The mean square charge of Al in AlH₂⁻ from density matrices under an energy cap

AlH₂⁻ lies in the yz plane, with z pointing from Al along the bisector of its two equal bonds. It has Al–H = 1.71 Å and ∠HAlH = 92°. Ĥ is the Coulomb Hamiltonian of 6 electrons (10 more are frozen) in 6 orbitals: 4a₁² 2b₂² 5a₁² of Hartree–Fock (RHF) in aug-cc-pVDZ, and the 3 virtual combinations closest to the STO-3G space. Its rounded integrals define a finite-basis problem, not the continuum one. Energies are in mEh, with totals counted from E(RHF) = −243.027 Eh. The Fock levels are 4a₁ −319 (53% on H), 2b₂ −181 (76% on H), 5a₁ −47, 2b₁ 404 (100% on Al), 3b₂ 624 (76% on Al) and 6a₁ 693 (68% on Al). Percentages are uncertified weights of orbitals on sets of like atoms and, below, of vectors in excitations i → a of the RHF determinant (only the largest are listed).

ψ is the lowest of 56 ¹A₁ states (in C₂v), and A is the mean square charge of Al, (n − 3)², where n counts the electrons in its valence atomic orbitals. Operators are projected on these states. Atomic orbitals are the valence STO-3G functions, projected on the active orbitals and Löwdin-orthogonalized. Enclose ⟨A⟩ in ψ by semidefinite programs over the 135 elements of the one- and two-electron density matrices, given the electron number N, the spin S and an upper bound U on the energy. Bounds are rounded outwards. Widths are taken from the printed bounds; other table entries, intermediate steps and diagnostics use unrounded values.

On the ¹A₁ states, verified factorizations give A₋ = 0 ≤ A ≤ A₊ = 9. Every state has ⟨O†O⟩ ≥ 0 for O ~ aa (D), a†a† (Q) and a†a (G), and ⟨O†O + OO†⟩ ≥ 0 for aaa (T1) and a†aa (T2). For O ~ a†a that keep its spin and spatial symmetry, the eigenstate ψ also obeys 4 Brillouin equations ⟨[Ĥ, O]⟩ = 0 (B) and, being the lowest, stability, ⟨[O†, [Ĥ, O]]⟩ ≥ 0 (St). So ⟨A⟩ lies between the extremes of A over all density matrices that pass these tests and have ⟨Ĥ⟩ ≤ U; no gap is needed. With U = −23.86, from full CI, verified dual solutions give these intervals, whose widths are in units of 0.116, the distance from RHF's 0.816 to the uncertified true 0.700:
conditions | largest block | seconds | energy ≥ | ⟨A⟩ | width
D and occupations ≤ 2 | 10 | 0.23 | −904 | [−6.01, A₊] | 130
DQ | 10 | 0.30 | −44 | [−0.03, 1.27] | 11
DQG | 14 | 0.46 | −26.5 | [0.59, 0.81] | 1.9
DQG + B | 14 | 0.51 | −26.5 | [0.62, 0.78] | 1.4
DQG + T1 + T2 | 72 | 4.0 | −23.884 | [0.690, 0.709] | 0.16
DQG + T1 + T2 + B | 72 | 3.9 | −23.884 | [0.692, 0.707] | 0.13

B removes 27% of the DQG width. It cannot raise the energy bound, since the relaxed set is closed under orbital rotations. T1 and T2 take the distance from that bound to U from 2.64 to 0.024, for which a square-root law predicts a width of 0.22×√(0.024/2.64) ≈ 0.021; it is 0.019. Keeping occupations between 0 and 2, DQG + B gives [0.59, 0.80] without D, [0.57, 0.81] without Q and [−0.03, 1.22] without G.

On states of this N and S, with the squares O†O sorted by O's spin, the DQG certificates read, with rounded multipliers, A − 0.59 ⪰ 0.0158(U − Ĥ) + squares, whose mean in ψ includes 61% from singlet G, 14% from triplet G and 13% from singlet D; and 0.81 − A ⪰ 0.0224(U − Ĥ) + squares, whose mean in ψ includes 33% from singlet G, 32% from triplet G and 25% from singlet Q. DQG's extreme one-electron density matrices (uncertified) differ most in:
element | at the minimum | in ψ | at the maximum
2b₂–3b₂ | 0.027 | −0.014 | −0.058
4a₁–6a₁ | 0.003 | −0.017 | −0.045
5a₁–6a₁ | 0.019 | 0.005 | −0.018
6a₁ | 0.023 | 0.015 | 0.014
The minimum has |⟨[Ĥ, O]⟩| = 60 for the rotation of 2b₂ into 3b₂, and a violated doublet T2 condition, led by a†(2b₂) a(2b₂) a(3b₂). The maximum has |⟨[Ĥ, O]⟩| = 66 for the rotation of 2b₂ into 3b₂, and a violated doublet T2 condition, led by a†(6a₁) a(3b₂) a(5a₁).

Looser caps give these intervals, beside the extremes over genuine states under the same cap:
cap U | all ¹A₁ states (uncertified) | DQG | DQG + B | DQG + B + St
none | – | [A₋, A₊] | [A₋, 7.73] | [0.00, 5.20]
0 (RHF) | [0.47, 1.07] | [0.44, 1.10] | [0.49, 0.97] | [0.49, 0.97]
−23.4 (CISD) | [0.660, 0.742] | [0.59, 0.82] | [0.61, 0.78] | [0.61, 0.78]
−23.86 (full CI) | [0.694, 0.706] | [0.59, 0.81] | [0.62, 0.78] | [0.62, 0.78]

Under the RHF cap, DQG + B gives a narrower interval than perfect knowledge of which density matrices belong to states would. With no cap, B and St leave 58% of DQG's interval, and B alone 86%. The RHF value, 0.8155, is first excluded by DQG, and DQG + T1 + T2 + B proves that correlation in this space lowers ⟨A⟩ by 0.108 to 0.124.